Random pinning in a harmonic sawtooth chain: the zero-point energy

Atoms of mass 1 (A) and 2 (B) on the infinite sawtooth chain (a base chain of A sites, with a tip B joined to both ends of each base bond) have one displacement x each. An A site (1/2 of all) has 2 tip bonds and 2 base bonds, and a B site has 2 tip bonds. A bond costs ½K(x_i − x_j)², with K = 1 (tip) and 2 (base), and each A site has a tether ½x². Independently, with probability 1/4, each tether is removed.
Bound the quantum ground-state energy per atom, e, with ħ = 1.

Bounds and ranges, including those in percent, are rounded outwards (lower ends down, upper ends up). Gaps and other percentages come from the printed bounds.

Let ξ = 1 or 0 be the factor on a tether's stiffness, so that ξ_k = ⟨ξᵏ⟩ = 3/4 for every k ≥ 1. With D the force-constant matrix in mass-weighted coordinates, e = ½ tr √D per atom. This is 0.873871 to 0.873872 if every ξ = 1, and 0.807529 to 0.807585 if every ξ = 0. It is jointly concave in the ξ's and, as a trace norm, jointly convex in their square roots. By Jensen's inequality, the uniform crystal with ξ = 3/4 gives e ≤ 0.8592, and that with ξ = 9/16 = ⟨√ξ⟩² gives e ≥ 0.8476. Raising one ξ lowers D^(−1/2), and with it the slope of e in any other, so e is also concave in the probability. Two pure domains thus give e ≥ 3/4 × 0.873871 + 1/4 × 0.807529 ≥ 0.8572.

At most μ₀ = 1 mode per atom can have ω > 0. The moments μ_k = tr Dᵏ per atom are sums over closed walks on the atoms. Staying has the weight (6 + ξ)/m on A and 2/m on B, and stepping along a bond −K/m. Using one tether j times brings a factor ξ_j:
μ₁ = 7/2 + ½ξ₁ = 31/8
μ₂ = 47/2 + 6ξ₁ + ½ξ₂ = 227/8
μ₃ = 188 + (135/2)ξ₁ + 9ξ₂ + ½ξ₃ = 983/4
μ₄ = 1612 + 738ξ₁ + 126ξ₂ + 8ξ₁² + 12ξ₃ + ½ξ₄ = 18191/8

Now 2e sums ω over the modes, and μ_k sums ω²ᵏ. By Hölder's inequality, e ≤ ½√(μ₀μ₁) ≤ 0.9843 and e ≥ ½√(μ₁³/μ₂) ≥ 0.7159. Polynomials that are nonnegative for ω ≥ 0 and have no odd power beyond ω, summed over the modes, do better:
(ω − 1)²(ω − 3)²(ω² + 8ω + 19) = ω⁶ − 23ω⁴ + 235ω² − 384ω + 171 ≥ 0, so 768e ≤ 171μ₀ + 235μ₁ − 23μ₂ + μ₃, or e ≤ 0.8786.
ω(ω − 2)²(ω − 3)²(31ω³ + 310ω² + 1111ω + 1500) = 31ω⁸ − 842ω⁶ + 8623ω⁴ − 50004ω² + 54000ω ≥ 0, so 108000e ≥ 50004μ₁ − 8623μ₂ + 842μ₃ − 31μ₄, or e ≥ 0.7918.

Such polynomials with n double roots need the moments up to μ_2n, and the best roots are Gauss nodes. The moments are exact, from an expansion in the fluctuations of ξ with the listed number of terms.
n | μ_2n/μ_(2n−1) | terms | e ≥ | e ≤ | gap/upper bound | seconds from n − 1 to n
2 | 9.25 | 25 | 0.796 | 0.878 | 9.3% | 0.001
3 | 9.83 | 59 | 0.8344 | 0.8626 | 3.3% | 0.001
4 | 10.1 | 123 | 0.8505 | 0.8603 | 1.1% | 0.002
5 | 10.3 | 240 | 0.8536 | 0.8595 | 0.69% | 0.002
6 | 10.4 | 451 | 0.8549 | 0.8588 | 0.45% | 0.003
8 | 10.5 | 1458 | 0.85766 | 0.85842 | 0.089% | 0.006
10 | 10.6 | 4398 | 0.85800 | 0.85836 | 0.042% | 0.02
12 | 10.6 | 12695 | 0.858255 | 0.858340 | 0.0099% | 0.09
14 | 10.7 | 35586 | 0.858291 | 0.858335 | 0.0051% | 0.1
16 | 10.7 | 97781 | 0.858320 | 0.858334 | 0.0016% | 0.5
In all, 0.858320 ≤ e ≤ 0.858334.

The random mixture lies 0.118% to 0.123% above two pure domains. At other probabilities, with n = 15:
probability | μ₁ | μ₂ | e ≥ | e ≤ | excess over domains
0.1 | 3.95 | 29.35 | 0.867695 | 0.867702 | 0.052% to 0.054%
0.5 | 3.75 | 26.75 | 0.842260 | 0.842353 | 0.18% to 0.20%
0.75 | 3.625 | 25.125 | 0.82539 | 0.82573 | 0.14% to 0.20%
0.9 | 3.55 | 24.15 | 0.81458 | 0.81527 | 0.04% to 0.14%